Freezing one spin at a time: a lower bound for an 11-site piece of the triangular lattice in the attractive Hubbard model

The sites, with one orbital each, lie on a triangular grid:

 1   2   3       4
   5   6   7   8   9
        10  11

The 18 nearest-neighbour bonds are 1–2–3, 5–6–7–8–9, 10–11, 1–5, 2–5, 2–6, 3–6, 3–7, 4–8, 4–9, 6–10, 7–10, 7–11 and 8–11. The Hamiltonian is H = −t Σ hᵢⱼ + U Σ nᵢ↑nᵢ↓, where hᵢⱼ = Σσ (c†ᵢσ cⱼσ + h.c.) hops along a bond. Here t = 1 and U = −2, so energies are in units of t.

We bound E₀, the lowest energy of this finite lattice model with 10 electrons, from below using only 11×11 matrices.

Bounds are rounded outwards (lower ones down, upper ones up), unless marked “about”. Gaps and percentages come from the printed numbers.

The one-electron levels are −3.677, −2.529, −1.633, −0.584, 0.095, 0.765, 1 (twice), 1.526, 2 and 2.037, so 10 free electrons close a shell below a gap of 0.670. Minimizing the one-body part and the interaction separately gives about −26.66. From above, the best determinant found gives −21.389 and a Lanczos vector of spin 0 over 213,444 determinants gives E₀ ≤ −22.010, a correlation energy of 0.621.

Every multiplet has a state with five electrons of each spin. Write H = H↑ + H↓, where H↑ has the up spins' one-body terms and half of the interaction. The down electrons don't move in H↑ (a Falicov–Kimball model), so its minimum is found by freezing them on five sites, lowering those by 1, and filling the lowest five levels. H↓ has the same minimum. There are 462 patterns, in 336 symmetry classes, and all were bounded in interval arithmetic in 0.01 s. These are the lowest eight and the highest two. A bond is cut if just one of its ends holds a frozen electron.

frozen on | equivalent patterns | bonds cut | moving electrons there | energy ≥
{1, 3, 4, 10, 11} | 2 | 11 | 3.20 | −11.2042
{1, 3, 4, 6, 11} | 2 | 13 | 3.23 | −11.1946
{1, 3, 4, 8, 10} | 2 | 12 | 3.22 | −11.1935
{1, 3, 6, 10, 11} | 1 | 10 | 3.07 | −11.1824
{3, 4, 5, 10, 11} | 2 | 12 | 3.23 | −11.1764
{1, 3, 4, 6, 10} | 2 | 11 | 3.12 | −11.1686
{1, 3, 8, 10, 11} | 1 | 11 | 3.11 | −11.1680
{3, 4, 5, 8, 10} | 2 | 13 | 3.28 | −11.1645
{2, 4, 7, 8, 9} | 1 | 9 | 2.50 | −10.5650
{2, 4, 5, 7, 9} | 1 | 12 | 2.58 | −10.5609

With {1, 3, 4, 10, 11} frozen, the filled levels are −4.066, −2.922, −2.190, −1.445 and −0.581, and the next is 0.206. Before rounding, the filled levels add up to the table's first energy, so E₀ ≥ 2×(−11.2042) = −22.4084. That closes 91% of the distance from −26.66 to the upper bound and leaves 64% of the correlation energy.

Nothing yet makes the frozen and the moving electrons share one density, as the two spins do at Sᶻ = 0 in any multiplet. Adding Σ wᵢ(nᵢ↑ − nᵢ↓) to H↑ and subtracting it from H↓ leaves H unchanged, and keeps the halves mirror images. A moving electron now pays wᵢ and a frozen one −wᵢ. The table gives mean densities per spin and site for the pattern above, each rounded on its own, and tuned values of w, with w₁ = 0.

equivalent sites | frozen | moving | trial state | w
1 | 1 | 0.60 | 0.49 | 0
2 | 0 | 0.28 | 0.32 | 0.16
3 | 1 | 0.68 | 0.66 | −0.12
4, 9 | 1/2 | 0.42 | 0.41 | 0.03
5 | 0 | 0.28 | 0.38 | 0.08
6 | 0 | 0.36 | 0.47 | 0.03
7 | 0 | 0.27 | 0.34 | 0.12
8 | 0 | 0.35 | 0.43 | 0.04
10 | 1 | 0.70 | 0.59 | −0.01
11 | 1 | 0.62 | 0.50 | 0.02

lowest patterns now | bonds cut | filled levels' sum ≥ | Σw over the pattern | energy ≥
{1, 4, 7, 8, 10} | 10 | −10.9096 | 0.18 | −11.0896
{3, 4, 5, 10, 11} | 12 | −11.0876 | 0 | −11.0876
{3, 4, 5, 8, 10} | 13 | −11.0670 | 0.02 | −11.0870
{1, 3, 4, 6, 11} | 13 | −11.1268 | −0.04 | −11.0868
{1, 2, 4, 8, 10} | 11 | −10.8663 | 0.22 | −11.0863
{1, 2, 4, 7, 10} | 12 | −10.7844 | 0.3 | −11.0844

So E₀ ≥ 2×(−11.0896) = −22.1792, and the gap shrinks by 58%, to 27% of the correlation energy. For other U and electron numbers N the same steps give:

U | N | a lowest pattern at w = 0 | bonds cut | E₀ ≥ | with tuned w | E₀ ≤ (determinant)
−4 | 10 | {3, 4, 5, 8, 10} | 13 | −29.526 | −29.158 | −27.075
0.5 | 10 | {2, 4, 5, 7, 9} | 12 | −15.712 | −15.560 | −15.493
2 | 10 | {2, 4, 5, 7, 8} | 12 | −13.305 | −12.898 | −12.027
4 | 10 | {1, 2, 4, 6, 7} | 12 | −11.016 | −10.579 | −8.229
8 | 10 | {1, 2, 4, 6, 11} | 12 | −8.466 | −8.142 | −5.381
16 | 10 | {1, 2, 4, 6, 11} | 12 | −6.412 | −6.151 | −3.646
−2 | 4 | {6, 8} | 9 | −13.727 | −13.504 | −13.262
−2 | 6 | {2, 7, 8} | 11 | −18.061 | −17.832 | −17.417
−2 | 8 | {3, 5, 8, 10} | 13 | −20.709 | −20.573 | −19.844
−2 | 12 | {1, 3, 4, 5, 8, 10} | 13 | −23.414 | −23.040 | −22.259
−2 | 14 | {1, 3, 4, 5, 8, 9, 10} | 11 | −24.071 | −23.660 | −23.043
−2 | 16 | {1, 3, 4, 5, 7, 9, 10, 11} | 11 | −24.288 | −23.947 | −23.353